Exactly solvable pieces for the spin-1 Heisenberg model on the anisotropic J₁–J₂ square lattice, J = (−1, 3/4, 1)

Spins 1 sit on the infinite anisotropic J₁–J₂ square lattice (chains coupled by rungs and diagonals). Its 2D cell has one site (A), and A(1,0) is A shifted by (1,0) cells. Each cell's four bonds form three symmetry classes:
class 1, J₁ = −1: A–A(1,0) (making chains)
class 2, J₂ = 3/4: A–A(0,1) (making chains)
class 3, J₃ = 1: A–A(1,1), A–A(1,−1) (second neighbours, making separate nets)
H = Σ J Sᵢ·Sⱼ counts each bond once, with ħ = 1. Bound the ground-state energy per site, e.

Decimal bounds are rounded outwards (lower ones down, upper ones up). Gaps and percentages come from the printed numbers.

Let cₖ be the mean of ⟨S·S⟩ over class k. The classes have 1, 1 and 2 bonds per site, so e = −c₁ + (3/4)c₂ + 2c₃. An operator inequality on a small piece, averaged over its symmetry copies, constrains c₁, c₂ and c₃ in any state. Minimizing e under such constraints gives a lower bound. A piece's sites are numbered as listed, and a sum of spins shares its letter with its quantum number.

Single bonds allow −2 ≤ c₁, c₂, c₃ ≤ 1, so e ≥ −13/2, with the optimum c = (1, −2, −2).

Stars.
(a) On the four-arm star {A, A(1,1), A(1,−1), A(−1,1), A(−1,−1)}, K = S₂+S₃+S₄+S₅ and T = S₁+K give S₁·K = (1/2)T(T+1) − (1/2)K(K+1) − 1, with minimum −5 at (K, T) = (4, 3) (next −4 at (3, 2), then −3 at (2, 1)). Its four bonds of class 3 give 4c₃ ≥ −5, which the last optimum's −8 violates.
(b) On the six-arm star {A, A(0,1), A(0,−1), A(1,1), A(1,−1), A(−1,1), A(−1,−1)}, K = S₂+…+S₇ and T = S₁+K give S₁·K = (1/2)T(T+1) − (1/2)K(K+1) − 1, with minimum −7 at (K, T) = (6, 5) (next −6 at (5, 4), then −5 at (4, 3)). Its bonds 1–2, 1–3 (class 2) and 1–4, 1–5, 1–6, 1–7 (class 3) give 2c₂ + 4c₃ ≥ −7, which the last optimum's −12 violates.
By c₁ ≤ 1, (a) and (b), e = (−c₁) + (1/8)(4c₃) + (3/8)(2c₂ + 4c₃) ≥ −1 − 5/8 − 21/8 = −17/4, now at c = (1, −1, −5/4).

Simplices.
(c) On the tetrahedron {A, A(−1,0), A(0,1), A(−1,1)}, T = S₁+S₂+S₃+S₄ gives S₁·S₂ + S₁·S₃ + S₁·S₄ + S₂·S₃ + S₂·S₄ + S₃·S₄ = (1/2)T(T+1) − 4, with minimum −4 at T = 0 (next −3 at 1, then −1 at 2). Its bonds 1–2, 3–4 (class 1), 1–3, 2–4 (class 2) and 1–4, 2–3 (class 3) give 2c₁ + 2c₂ + 2c₃ ≥ −4, which the last optimum's −5/2 satisfies.
They gain nothing, as c = (1, −1, −5/4) still satisfies the one inequality kept for these pieces.

Complete multipartite pieces.
(d) On the square {A, A(2,0), A(1,1), A(1,−1)} (opposite corners first), K = S₁+S₂, L = S₃+S₄ and T = K+L give K·L = (1/2)T(T+1) − (1/2)L(L+1) − (1/2)K(K+1), with minimum −6 at (K, L, T) = (2, 2, 0) (next −5 at (2, 2, 1)). Its four bonds of class 3 give 4c₃ ≥ −6, which the last optimum's −5 satisfies.
They gain nothing, as c = (1, −1, −5/4) still satisfies all 6 inequalities kept for these pieces. The others aren't listed here.

Pieces with weighted inner bonds gain nothing, as c = (1, −1, −5/4) still satisfies all 170 inequalities kept for these pieces, which aren't listed here.

Trial states give upper bounds.
Put A up, reversing with each step along the second axis. Then 0 of 1, 1 of 1 and 2 of 2 bonds are antiparallel, so c = (1, −1, −1) and e ≤ −15/4 = −3.75.
On each antiparallel bond, with i up and j down, now apply exp(−2iθ SˣᵢSʸⱼ), and write s = sin θ, u = cos θ. These gates commute, and a partner of spin S shortens a site's mean spin by u^(2S). Summing 2S over a site's partners gives m = 12. With g = uᵐ⁻¹, a gated bond's ⟨S·S⟩ is multiplied by gᵢgⱼ + s(gᵢ + gⱼ), and any other's by u^(2S) for each partner that its ends don't share:
  c₁ = u⁸
  c₂ = −u²² − 2su¹¹
  c₃ = −u²² − 2su¹¹
At s = 0.08, c ≈ (0.97464, −1.08626, −1.08626) and e ≤ −3.9618.

Each row keeps the pieces above it, except in the last column. Gaps run from the exact fractions above to the −3.9618 of the gated state, relative to its magnitude.
pieces added | inequalities kept for these pieces (the strongest for each left side) | e ≥ | gap | e ≥ from these and single bonds
single bonds | 6 | −6.5000 | 64% | −6.5000
stars | 18 | −4.2500 | 7.3% | −4.2500
simplices | 1 | −4.2500 | 7.3% | −5.7500
complete multipartite pieces | 6 | −4.2500 | 7.3% | −4.7500
pieces with weighted inner bonds | 170 | −4.2500 | 7.3% | −4.2917
The last column also rests on:
  2c₂ + 4c₃ ≥ −8, from equal weights on the complete bipartite graph of 2 + 3 sites {A, A(0,2), A(0,1), A(1,1), A(−1,1)}
  −4c₁ − 2c₂ + 2c₃ ≥ −5, from weights 1 (2–3, 2–4) and −2 (1–2, 1–3, 1–4) on the braced square {A, A(0,1), A(1,0), A(−1,0)}
  2c₁ + 4c₂ + 8c₃ ≥ −12, from weights 2 (1–2, 1–3, 1–4, 1–5, 1–6, 1–7) and 1 (4–5, 6–7) on the 7-site piece {A, A(1,1), A(1,−1), A(0,1), A(−1,1), A(0,−1), A(−1,−1)}
  for simplices, e = (7/4)(−c₁) + (5/4)c₃ + (3/8)(2c₁ + 2c₂ + 2c₃) ≥ −7/4 − 5/2 − 3/2 = −23/4
  for complete multipartite pieces, e = (−c₁) + (1/8)(4c₃) + (3/8)(2c₂ + 4c₃) ≥ −1 − 3/4 − 3 = −19/4
  for pieces with weighted inner bonds, e = (9/8)(−c₁) + (1/12)(−4c₁ − 2c₂ + 2c₃) + (11/48)(2c₁ + 4c₂ + 8c₃) ≥ −9/8 − 5/12 − 11/4 = −103/24
Of the inequalities kept in all rows together, 188 aren't printed above, as no bound in the table needs them.

So −4.2500 ≤ e ≤ −3.9618. The gated state leaves slack 0.0254 in c₁ ≤ 1, 0.6550 in (a) and 0.4824 in (b). Multiplied by 1, 1/8 and 3/8, that is 9%, 28% and 63% of the gap of 0.2882. With e ≤ −3.9618, single bonds and the lettered inequalities force c₁ ≥ 0.711; c₂ ≤ −0.615; −1.250 ≤ c₃ ≤ −0.730.

Varying J₂ alone also uses:
  2c₂ + 2c₃ ≥ −5, from equal weights on the four-arm star {A, A(0,1), A(0,−1), A(1,1), A(1,−1)}
The bound is then a broken line:
J₂ | optimal c | e ≥
0 to 1 | (1, −1, −5/4) | −7/2 − J₂
1 to 2 | (1, −3/2, −1) | −3 − (3/2)J₂